Ising model on the honeycomb lattice: how to share the energy among clusters

The infinite honeycomb lattice consists of the integer points (x, y) with x − y not divisible by 3, with metric R² = x² + xy + y². Each site has a spin σ = ±1, and H = Σ J σᵢσⱼ, counting each pair once, with couplings labelled by symmetry class.

class | R² | example | pairs per site
1 | 1 | (1,0) to (0,1) | 3/2
2 | 3 | (2,0) to (0,1) | 3
4 | 7 | (−2,0) to (0,1) | 3

Bound the ground-state energy per site, E₀, for (J₁, J₂, J₄) = (−1, 1, 1), (8, 7, 1) and (10, −2, −3).

With spatial averages C = ⟨σᵢσⱼ⟩, the energy per site is E = (3/2)J₁C₁ + 3J₂C₂ + 3J₄C₄. If a cluster's energy ε averages to E over its symmetry images, then E₀ ≥ min ε. Equal shares divide each coefficient by the number of such terms in the cluster. Optimized shares, from a linear program, move weight between terms that are congruent under the lattice's symmetries. Consistent marginals also allow differences of congruent products that are not in H, which average to zero too. Every bound is checked exactly on all states. The clusters need not be nested, and a site's letter also stands for its value.

sites | cluster | terms in C₁, C₂, C₄ | states up to symmetry
6 | a (2,−2), b (1,−1), c (−2,0), d (−1,0), e (0,1), f (0,2) | 3, 3, 6 | 20
8 | a (1,0), b (2,0), c (−1,1), d (0,1), e (2,1), f (3,1), g (0,2), k (1,2) | 8, 10, 4 | 88
10 | a (0,−1), b (1,−1), c (−1,0), d (1,0), e (2,0), f (−1,1), g (0,1), k (2,1), l (0,2), m (1,2) | 11, 14, 6 | 288
12 | a (0,−2), b (2,−2), c (0,−1), d (1,−1), e (−2,0), f (−1,0), g (1,0), k (2,0), l (−1,1), m (0,1), o (−2,2), p (0,2) | 12, 18, 12 | 430

The 6-site cluster can be checked by hand. The table below lists its states up to symmetry and a flip of all spins, with their sums of the terms in C₁, C₂, C₄, and their energies.
For (−1, 1, 1), equal shares for (C₁, C₂, C₄) are (−1/2, 1, 1/2), which gives ε₁ ≥ −7/2.
For (8, 7, 1), equal shares are (4, 7, 1/2), which gives ε₂ ≥ −18.
For (10, −2, −3), equal shares are (5, −2, −3/2), which gives ε₃ ≥ −16.

abcdef | sums of its terms | 2ε₁ | 2ε₂ | 2ε₃
++++++ | 3, 3, 6 | 9 | 72 | 0
+++++− | 1, 3, 2 | 7 | 52 | −8
++++−+ | 1, −1, 2 | −1 | −4 | 8
++++−− | 3, −1, −2 | −7 | 8 | 40
+++−+− | −1, −1, 2 | 1 | −20 | −12
+++−−+ | −1, −1, −2 | −3 | −24 | 0
+++−−− | 1, −1, −2 | −5 | −8 | 20
++−++− | −1, 3, −2 | 5 | 32 | −16
+−+−+− | −3, −1, 2 | 3 | −36 | −32
+−+−−+ | −3, 3, −6 | 3 | 12 | −24

For (−1, 1, 1), take σ = −1 only where y ≡ 0, 1 mod 4 (8-site cell). Its moments (C₁, C₂, C₄) are (1/3, −1/3, −1/3), so E₀ ≤ −5/2. The table gives a lowest state of each cluster under equal shares, and its lower bounds. Gaps, in brackets, are relative to the ordering energy (a uniformly random configuration’s energy minus this one’s), 5/2. Consistent marginals gain nothing over optimized shares on these clusters. An entry “same” repeats the bound to its left.

sites | lowest state | equal | optimized
6 | ++++−− | −7/2 (40%) | same
8 | ++−−−−++ | −24/5 (92%) | −5/2
10 | ++++−++−−− | −543/154 (41%) | −5/2
12 | ++−−+−−+−−++ | −4 (60%) | −5/2

So E₀ = −5/2. On 8 sites equal shares pick ++−−−−++, which, averaged over the cluster's symmetries, gives ⟨ag⟩ = 1 but ⟨ac⟩ = −1, although these are congruent.

For (8, 7, 1), take σ = −1 only where x + y ≡ 0 mod 2 (4-site cell). Its moments are (−1/3, −1/3, −1/3), so E₀ ≤ −12. Gaps, in brackets, are relative to the ordering energy, 12. Consistent marginals gain nothing over optimized shares on these clusters.

sites | lowest state | equal | optimized
6 | +−+−+− | −18 (50%) | same
8 | ++−−−−++ | −78/5 (30%) | −12
10 | ++−−−+++−− | −146/11 (11%) | −12
12 | +++−+−−+−+++ | −12 | same

So E₀ = −12.

For (10, −2, −3), take σ = −1 only where x − y ≡ 1 mod 3 (2-site cell). Its moments are (−1, 1, −1), so E₀ ≤ −12. Gaps, in brackets, are relative to the ordering energy, 12. Consistent marginals gain nothing over optimized shares on these clusters.

sites | lowest state | equal | optimized
6 | +−+−+− | −16 (33%) | same
8 | +++−−+++ | −177/10 (48%) | −12
10 | +−−+++−−−+ | −1494/77 (62%) | −12
12 | ++−−−++−+−−+ | −41/3 (14%) | −12

So E₀ = −12. On 8 sites equal shares pick +++−−+++, which gives ⟨ad⟩ = −1 but ⟨ab⟩ = 1.

The linear programs for the two largest clusters took 0.1 s on 10 sites and 0.2 s on 12 sites.